Proving Temple's hypothesis for ¹A′, ³A′ and ³A″ in LiH₂³⁺ (triangle with sides R and 3R/2 at 120°, R = 1.25 bohr)

Two electrons move in the continuum around fixed nuclei: Li is a distance R from H(1) and H(2) is 3R/2 from it, at an angle of 120°, where R = 1.25. In atomic units Ĥ = h₁ + h₂ + 1/r₁₂, with h = −∇²/2 − 3/r_Li − 1/r_H(1) − 1/r_H(2). Energies omit the nuclear repulsion, 3/1.25 + 1/1.875 + 3/2.724 ≈ 4.035. The point group is Cs, with Li at (0.76, 0, 0), H(1) at (−0.37, −0.53, 0) and H(2) at (−1.91, 0.53, 0). In each of the sectors ¹A′ (totally symmetric), ³A′ and ³A″ (transforming like z), the levels are E₀ ≤ E₁ ≤ …, with each multiplet counted once. How much repulsion must a bound on E₁ keep for Temple's inequality to bound E₀?

Bounds are rounded outwards (lower ones and ρ down, upper ones up). Gaps and widths come from the printed numbers, and the gaps are rounded up.

For a normalized ψ of K symmetrized correlated Gaussians, λ = ⟨Ĥ⟩ is an upper bound and r = (Ĥ − λ)ψ is the residual. If λ < ρ ≤ E₁, then (Ĥ − E₀)(Ĥ − ρ) ≥ 0, which gives Temple's E₀ ≥ λ − ‖r‖²/(ρ − λ). Even with half its kinetic energy, h is certified to stay above −11. So with T the electrons' kinetic energy and any s > 0, Ĥ + c ≥ (T + s)/2 for c = 22 + s/2. Dividing the product by Ĥ + c discounts the residual's short wavelengths, and gives the weighted bound E₀ ≥ λ − μ(ρ + c)/(ρ − λ) for a certified μ ≥ 2⟨r|(T + s)⁻¹|r⟩. Both norms are rounded up far enough to cover the rounding of λ.

The states of h below −1.02 are counted by the eigenvalues above 1 of its Birman–Schwinger kernel. Expanding that in 1518 Sturmians, with a bound on the rest, shows that eigenvalue number 14 is at most 0.968, so there are only 13: 9×a′ + 4×a″. Gaussian orbitals |i⟩ approximate those, and 8×a′ + 3×a″ more, marked °, allow for correlation. Bounds on their residuals prove h ≥ Σ eᵢ|i⟩⟨i| − 1.02(1 − P), where P projects on all 24. These are the main ones used below, with their radius about the centre of charge, their mean inverse distance from each kind of centre (which shows where they sit) and their e:

orbital | √⟨r²⟩ | ⟨1/r_Li⟩ | ⟨1/r_H(1)⟩ | ⟨1/r_H(2)⟩ | e
1a′ | 0.923 | 2.98 | 0.84 | 0.37 | −5.686
2a′ | 1.25 | 0.88 | 1.39 | 0.60 | −2.806
3a′ | 1.67 | 0.76 | 0.71 | 0.56 | −2.171
1a″ | 1.63 | 0.83 | 0.67 | 0.38 | −2.095
4a′ | 2.2 | 0.77 | 0.53 | 0.40 | −1.872
5a′ | 2.2 | 0.63 | 0.54 | 0.90 | −1.742
2a″ | 2.5 | 0.48 | 0.49 | 0.47 | −1.316
3a″ | 2.7 | 0.44 | 0.44 | 0.34 | −1.173
9a′ | 3.4 | 0.41 | 0.39 | 0.30 | −1.085
4a″ | 3.5 | 0.41 | 0.37 | 0.26 | −1.058
11a′° | 2.2 | 1.19 | 0.67 | 0.66 | −0.724
16a′° | 2.3 | 1.04 | 1.01 | 0.38 | −0.206
17a′° | 1.2 | 2.30 | 1.54 | 0.45 | 1.133

Without repulsion a configuration has its bare energy, the sum of its e. A state with an electron outside P is only known to lie above −5.686 − 1.02 = −6.706, a ceiling on every bound from these orbitals. Bazley's projection restores part of the repulsion: by Cauchy–Schwarz, 1/r₁₂ is at least the operator that is (Q r₁₂ Q)⁻¹ on a set Q of configurations and 0 elsewhere, so that replacement lowers every level. A bound is set either by an eigenvalue of the matrix inside Q or by something left outside. Q starts from the lowest two configurations. Each later step adds the lowest one outside if that holds the bound down, and otherwise the one that gains most at that step. The first few give a certificate: with their bare energies D on a diagonal and a rounded matrix M ≥ Q r₁₂ Q, completing squares in D + M⁻¹ − x leaves as many negative ones as there are eigenvalues below x. That is done with the exact M⁻¹ and shown rounded, without terms under 0.0005, and rounding M and x can leave it a little below the table's row for the same configurations. The conclusions use each table's last row, and not these short certificates. Each table also shows how far below λ the two bounds on E₀ fall with that ρ, rounded up.

¹A′ has 17·18/2 (a′⊗a′) + 7·8/2 (a″⊗a″) = 181 configurations. With K = 256 (49 s), λ = −9.66710902, ‖r‖² = 0.304, s = 5, c = 24.5 and μ = 9.79×10⁻⁷.

added to Q | its bare energy | ρ set by | ρ | ρ − λ | Temple gap | weighted gap
nothing |  | 1a′ 2a′ | −8.492 | 1.17510902 | 0.259 | 0.00001334
(1a′)² | −5.686 − 5.686 = −11.372 | 1a′ 2a′ | −8.492 | 1.17510902 | 0.259 | 0.00001334
1a′ 2a′ | −5.686 − 2.806 = −8.492 | 1a′ 3a′ | −7.857 | 1.81010902 | 0.168 | 0.00000901
1a′ 3a′ | −5.686 − 2.171 = −7.857 | Q's matrix | −7.813 | 1.85410902 | 0.164 | 0.00000882
1a′ 5a′ | −5.686 − 1.742 = −7.428 | Q's matrix | −7.800 | 1.86710902 | 0.163 | 0.00000876
1a′ 17a′° | −5.686 + 1.133 = −4.553 | Q's matrix | −7.790 | 1.87710902 | 0.162 | 0.00000872
1a′ 11a′° | −5.686 − 0.724 = −6.410 | Q's matrix | −7.779 | 1.88810902 | 0.162 | 0.00000867
all 181 |  | Q's matrix | −7.727 | 1.94010902 | 0.157 | 0.00000847

Dropping the repulsion already gives ρ > λ. For the first three, with x = −7.815:

rows of M | rows of M⁻¹, to four decimals | diagonal of D + M⁻¹ − x
0.737  −0.156  0.009 | 1.3869  0.1426  0.0070 | −2.1701
−0.156  1.526  −0.170 | 0.1426  0.6774  0.0674 | 0.0004
0.009  −0.170  1.690 | 0.0070  0.0674  0.5985 | 0.5565

The quadratic form is about −2.170(v₁ − 0.066v₂ − 0.003v₃)² + 0.556(v₃ + 0.122v₂)² + 0.0015v₂². Outside Q nothing is below 1a′ 4a′ at −7.558, so E₁ ≥ −7.815, against the table's −7.813.

³A′ has 17·16/2 (a′⊗a′) + 7·6/2 (a″⊗a″) = 157 configurations. With K = 256 (47 s), λ = −7.818725, ‖r‖² = 0.340, s = 5, c = 24.5 and μ = 9.69×10⁻⁶.

added to Q | its bare energy | ρ set by | ρ | ρ − λ | Temple gap | weighted gap
nothing |  | 1a′ 3a′ | −7.857 | −0.038275 | no bound | no bound
1a′ 2a′ | −5.686 − 2.806 = −8.492 | 1a′ 3a′ | −7.857 | −0.038275 | no bound | no bound
1a′ 3a′ | −5.686 − 2.171 = −7.857 | 1a′ 4a′ | −7.558 | 0.260725 | 1.31 | 0.000630
1a′ 4a′ | −5.686 − 1.872 = −7.558 | 1a′ 5a′ | −7.428 | 0.390725 | 0.871 | 0.000424
1a′ 5a′ | −5.686 − 1.742 = −7.428 | Q's matrix | −7.295 | 0.523725 | 0.650 | 0.000319
1a′ 9a′ | −5.686 − 1.085 = −6.771 | Q's matrix | −7.287 | 0.531725 | 0.640 | 0.000314
1a′ 16a′° | −5.686 − 0.206 = −5.892 | Q's matrix | −7.278 | 0.540725 | 0.629 | 0.000309
all 157 |  | Q's matrix | −7.251 | 0.567725 | 0.599 | 0.000295

In this order it takes two configurations to lift ρ above λ. For the first three, with x = −7.291:

rows of M | rows of M⁻¹, to four decimals | diagonal of D + M⁻¹ − x
1.637  −0.149  −0.222 | 0.6243  0.0454  0.0686 | −0.5767
−0.149  1.780  0.177 | 0.0454  0.5703  −0.0477 | 0.0043
−0.222  0.177  1.904 | 0.0686  −0.0477  0.5376 | 0.2706

The quadratic form is about −0.577(v₁ − 0.079v₂ − 0.119v₃)² + 0.279(v₃ − 0.152v₂)² + 0.0015v₂². Outside Q nothing is below 1a′ 5a′ at −7.428, so E₁ ≥ −7.428.

³A″ has 17·7 (a′⊗a″) = 119 configurations. With K = 256 (69 s), λ = −7.099310, ‖r‖² = 0.452, s = 5, c = 24.5 and μ = 1.87×10⁻⁵.

added to Q | its bare energy | ρ set by | ρ | ρ − λ | Temple gap | weighted gap
nothing |  | 1a′ 2a″ | −7.002 | 0.097310 | 4.65 | 0.003363
1a′ 1a″ | −5.686 − 2.095 = −7.781 | 1a′ 2a″ | −7.002 | 0.097310 | 4.65 | 0.003363
1a′ 2a″ | −5.686 − 1.316 = −7.002 | 1a′ 3a″ | −6.859 | 0.240310 | 1.89 | 0.001373
1a′ 3a″ | −5.686 − 1.173 = −6.859 | 1a′ 4a″ | −6.744 | 0.355310 | 1.28 | 0.000935
1a′ 4a″ | −5.686 − 1.058 = −6.744 | ceiling | −6.706 | 0.393310 | 1.15 | 0.000847

Dropping the repulsion already gives ρ > λ. For the first three, with x = −6.606:

rows of M | rows of M⁻¹, to four decimals | diagonal of D + M⁻¹ − x
1.620  −0.285  0.015 | 0.6293  0.0685  −0.0017 | −0.5457
−0.285  2.618  −0.071 | 0.0685  0.3897  0.0101 | −0.0063
0.015  −0.071  2.646 | −0.0017  0.0101  0.3782 | 0.1252

The quadratic form is about −0.546(v₁ − 0.125v₂ + 0.003v₃)² + 0.125(v₃ + 0.079v₂)² + 0.0015v₂². Outside Q nothing is below 1a′ 4a″ at −6.744, so E₁ ≥ −6.744.

Below, E₀ is enclosed by λ and the smallest gap. Separate Ritz calculations bound E₁ from above. The width of E₀'s enclosure is given relative to the ionization energy (the ion's ground energy, from a separate trial function, less this level's upper bound: −5.685 + 9.667 = 3.982 for ¹A′, −5.685 + 7.818 = 2.133 for ³A′, −5.685 + 7.099 = 1.414 for ³A″).

sector | leading configurations of E₀ → E₁ (uncertified) | E₀ | width | E₁ | E₁ − E₀
¹A′ | (1a′)² (96%) → 1a′ 2a′ (87%) | [−9.66711749, −9.66710902] | 0.00021% | [−7.727, −7.689] | [1.940, 1.979]
³A′ | 1a′ 2a′ (95%) → 1a′ 3a′ (85%) | [−7.819020, −7.818725] | 0.014% | [−7.251, −7.239] | [0.567, 0.581]
³A″ | 1a′ 1a″ (94%) → not identified | [−7.100157, −7.099310] | 0.060% | [−6.706, −6.537] | [0.393, 0.564]

The second Ritz value of ψ's Gaussians, −7.227 in ³A′, is above E₁ and would be a false ρ. The lowest triplet is ³A′, as the same methods give ³A″ ≥ −7.100157.